Blume–Capel model on the tetragonal lattice of chains, with J₁, J₂, J₃, J₃′ and D

The infinite tetragonal lattice of chains consists of the integer points (x, y, z), with metric R² = 3x² + 3y² + z². Each site has a spin S = 0 or ±1, and H = Σ J SᵢSⱼ + Σ D Sᵢ², counting each pair once, with couplings labelled by symmetry class.

class | R² | example | pairs per site
1 | 1 | (0,0,0) to (0,0,1) | 1
2 | 3 | (0,0,0) to (1,0,0) | 2
3 | 4 | (0,0,0) to (1,0,1), Δz = ±1 | 4
3′ | 4 | (0,0,0) to (0,0,2), Δz = ±2 | 1

Bound the ground-state energy per site, E₀, for (J₁, J₂, J₃, J₃′, D) = (3, 1, 1, 1, 1), (20, −10, −5, 2, 16), (6, 2, 1, 1, 4) and (4, 3, 2, 3, 1).

With spatial averages Q = ⟨S²⟩ and C = ⟨SᵢSⱼ⟩, the energy per site is E = J₁C₁ + 2J₂C₂ + 4J₃C₃ + J₃′C₃′ + DQ. An inequality that holds in every state of a small cluster can be averaged over all the cluster's symmetry images. That makes it a linear constraint on these moments in any configuration, periodic or not. Below, a, b, c, … are the values on a cluster's sites, in order, and brackets give the classes of their pairs. Each step adds a constraint that the last optimum violates, and minimizes E again. The steps were picked from a wider search, with the final certificate known.

For (3, 1, 1, 1, 1), E = Q + 3C₁ + 2C₂ + 4C₃ + C₃′. Term by term, E ≥ −10 at the moments (Q, C₁, C₂, C₃, C₃′) = (0, −1, −1, −1, −1).
On the pair a (0,0,0), b (0,0,1) [in class 1], a² + b² + 2ab ≥ 0 in all 3² states, so L₁ = Q + C₁ ≥ 0. It was −1 at the last optimum; now linear programming gives E ≥ −9 at (1, −1, −1, −1, −1).
On the right triangle a (0,0,0), b (1,0,0), c (0,0,1) [ac in class 1; ab in 2; bc in 3], ab + ac + bc ≥ −1 in all 3³ states, so L₂ = 1 + C₁ + C₂ + C₃ ≥ 0. It was −2; now E ≥ −5 at (0, 0, 0, −1, −1).
On (0,0,0), (1,0,1) [in class 3], a² + b² + 2ab ≥ 0 in all 3² states, so L₃ = Q + C₃ ≥ 0. It was −1, but (1, −1, 1, −1, −1) still reaches −5.
On (0,0,0), (1,0,1), (0,0,2) [ab, bc in 3; ac in 3′], ab + ac + bc ≥ −1 in all 3³ states, so L₄ = 1 + 2C₃ + C₃′ ≥ 0. It was −2; now E ≥ −3 at (0, 0, −1, 0, −1).
The certificate is E + 3 = L₁ + 2L₂ + L₄, in which no term is negative. From above, a search of periodic cells suggests S = −1 where z ≡ 0 mod 2; otherwise S = +1 (2-site cell). Per cell SᵢSⱼ sums to −2 over 2, 4 over 4, −8 over 8 and 2 over 2 pairs, and the moments are (1, −1, 1, −1, 1), so E₀ = −3.
Relative to the ordering energy (a uniformly random configuration’s energy minus this one’s), 2/3 + 3 = 11/3, the gap went 191%, 164%, 55%, 55%, 0, and dropping one constraint reopens it to 27% (L₁), 109% (L₂) or 55% (L₄). The simpler choice of S = 0 everywhere has moments (0, 0, 0, 0, 0), so the certificate's nonzero terms are L₂ = 1 and L₄ = 1, and it lies 2·1 + 1 = 3 above the lower bound.

For (20, −10, −5, 2, 16), E = 16Q + 20C₁ − 20C₂ − 20C₃ + 2C₃′. With L₁ to L₄, E ≥ −46 at (1, −1, 1, 1, −1).
On the sites of L₂, the integer N = a−2b+c has ⟨N⟩ = 0 and ⟨N²⟩ = 6Q + 2C₁ − 4C₂ − 4C₃, so N(N−1) ≥ 0 gives L₅ = 3Q + C₁ − 2C₂ − 2C₃ ≥ 0. It was −2; now E ≥ −26 at (1, −1, 1, 0, −1).
On the sites of L₂, −ab + ac − bc ≥ −1 in all 3³ states, so L₆ = 1 + C₁ − C₂ − C₃ ≥ 0. It was −1; now E ≥ −14 at (1/2, −1/2, 1/2, 0, −1).
On the sites of L₂, a² + c² − ab + 2ac − bc ≥ 0 in all 3³ states, so L₇ = 2Q + 2C₁ − C₂ − C₃ ≥ 0. It was −1/2; now E ≥ −62/5 at (3/5, −1/5, 4/5, 0, −1).
On (0,0,0), (1,0,0) [in class 2], (a−b)(a−b−1) ≥ 0 gives L₈ = Q − C₂ ≥ 0. It was −1/5, but (3/5, −1/5, 3/5, 1/5, −1) still reaches −62/5.
On (0,0,0), (0,0,1), (0,0,2) [ab, bc in 1; ac in 3′], a² + c² + ab + 2ac + bc ≥ 0 in all 3³ states, so L₉ = Q + C₁ + C₃′ ≥ 0. It was −3/5; now E ≥ −56/5 at (3/5, −1/5, 3/5, 1/5, −2/5).
On the sites of L₂, a² + b² − 2ab + ac − bc ≥ 0 in all 3³ states, so L₁₀ = 2Q + C₁ − 2C₂ − C₃ ≥ 0. It was −2/5, but (3/5, −1/5, 1/5, 3/5, −2/5) still reaches −56/5.
On the sites of L₄, a² + 2b² + c² − 3ab + 2ac − 3bc ≥ 0 in all 3³ states, so L₁₁ = 2Q − 3C₃ + C₃′ ≥ 0. It was −1; now E ≥ −10 at (2/3, −1/3, 1/3, 1/3, −1/3).
On the rectangle a (0,0,0), b (1,0,0), c (0,0,1), d (1,0,1) [ac, bd in 1; ab, cd in 2; ad, bc in 3], N = a−b+c−d has ⟨N⟩ = 0 and ⟨N²⟩ = 4Q + 4C₁ − 4C₂ − 4C₃, so N(N−1) ≥ 0 gives L₁₂ = Q + C₁ − C₂ − C₃ ≥ 0. It was −1/3; now E ≥ −6 at (1, 0, 1, 0, −1).
The certificate is E + 6 = 20L₁₂ + 4(1 − Q) + 2(1 + C₃′). Take S = −1 where z ≡ 0, 1 mod 4; otherwise S = +1 (4-site cell). Per cell SᵢSⱼ sums to 0 over 4, 8 over 8, 0 over 16 and −4 over 4 pairs, which matches the optimum, so E₀ = −6.
Relative to the ordering energy, 32/3 + 6 = 50/3, the gap went 240%, 120%, 48%, 38%, 38%, 31%, 31%, 24%, 0, and dropping one constraint reopens it to 24% (L₁₂). For general couplings the multipliers are 2J₃ − J₂ on L₄, J₁ + 2J₂ on L₉, −2J₂ on L₁₂, J₁ − D on (1 − Q) and J₃′ − J₁ − J₂ − 2J₃ on (1 + C₃′). Varying J₃′ alone, the proof holds for J₃′ ≥ 0. Below 0 the structure is beaten by S = −1 everywhere, with moments (1, 1, 1, 1, 1).

For (6, 2, 1, 1, 4), E = 4Q + 6C₁ + 4C₂ + 4C₃ + C₃′. With L₁ to L₁₂, E ≥ −4 at (0, 0, −1, 0, 0).
On the sites of L₂, a² + c² + ab + 2ac + bc ≥ 0 in all 3³ states, so L₁₃ = 2Q + 2C₁ + C₂ + C₃ ≥ 0. It was −1; now E ≥ −13/5 at (2/5, 1/5, −1, −1/5, −3/5).
On the sites of L₂, a² + b² + 2ab + ac + bc ≥ 0 in all 3³ states, so L₁₄ = 2Q + C₁ + 2C₂ + C₃ ≥ 0. It was −6/5; now E ≥ −7/3 at (2/3, −1/3, −1/3, −1/3, −1/3).
On the rectangle a (0,0,0), b (1,0,0), c (0,0,1), d (1,0,1), add these lines, whose means follow the arrows:
  a² + b² + c² + d² → 4Q
  2(ac + bd) → 4C₁
  2(ab + cd) → 4C₂
  2(ad + bc) → 4C₃
Over 3⁴ states the least sum is 0, so L₁₅ = Q + C₁ + C₂ + C₃ ≥ 0. It was −1/3; now E ≥ −2 at (1, −1, −2/3, 2/3, 0).
On the sites of L₉, ab + ac + bc ≥ −1 in all 3³ states, so L₁₆ = 1 + 2C₁ + C₃′ ≥ 0. It was −1; now E ≥ −1 at (1/2, −1/2, −1/3, 1/3, 0).
The certificate is E + 1 = 4L₁₅ + L₁₆. Take S = −1 where z ≡ 0 mod 2; otherwise S = +1 (2-site cell). Per cell SᵢSⱼ sums to −2 over 2, 4 over 4, −8 over 8 and 2 over 2 pairs, and the moments are (1, −1, 1, −1, 1), so E₀ = −1.
Relative to the ordering energy, 8/3 + 1 = 11/3, the gap went 82%, 44%, 36%, 27%, 0, and dropping one constraint reopens it to 36% (L₁₅) or 27% (L₁₆). The simpler choice of S = 0 everywhere has moments (0, 0, 0, 0, 0), so the certificate's nonzero term is L₁₆ = 1, and it lies 1 above the lower bound.

For (4, 3, 2, 3, 1), E = Q + 4C₁ + 6C₂ + 8C₃ + 3C₃′. With L₁ to L₁₆, E ≥ −8 at (1, 0, −1, 0, −1).
The certificate is E + 8 = 2L₄ + 4L₁₅ + 3(1 − Q) + 2(1 + C₂) + (1 + C₃′). Take S = −1 where 2x + 2y + z ≡ 0, 1 mod 4; otherwise S = +1 (4-site cell). Per cell SᵢSⱼ sums to 0 over 4, −8 over 8, 0 over 16 and −4 over 4 pairs, which matches the optimum, so E₀ = −8.
Relative to the ordering energy, 2/3 + 8 = 26/3, dropping one constraint reopens the gap to 46% (L₄). Dropping just L₁₅ costs nothing. For general couplings the multipliers are (4J₃ − J₁)/2 on L₄, J₁ on L₁₅, J₁ − D on (1 − Q), 2J₂ − J₁ on (1 + C₂) and (J₁ − 4J₃ + 2J₃′)/2 on (1 + C₃′). Varying J₃ alone, the proof holds for 1 ≤ J₃ ≤ 5/2. Above 5/2 the structure is beaten by S = −1 where x + y ≡ 0 mod 2; otherwise S = +1 (2-site cell), with moments (1, 1, −1, −1, 1).

The searches whose results were kept took 0.1 s, with candidate clusters and inequalities already listed.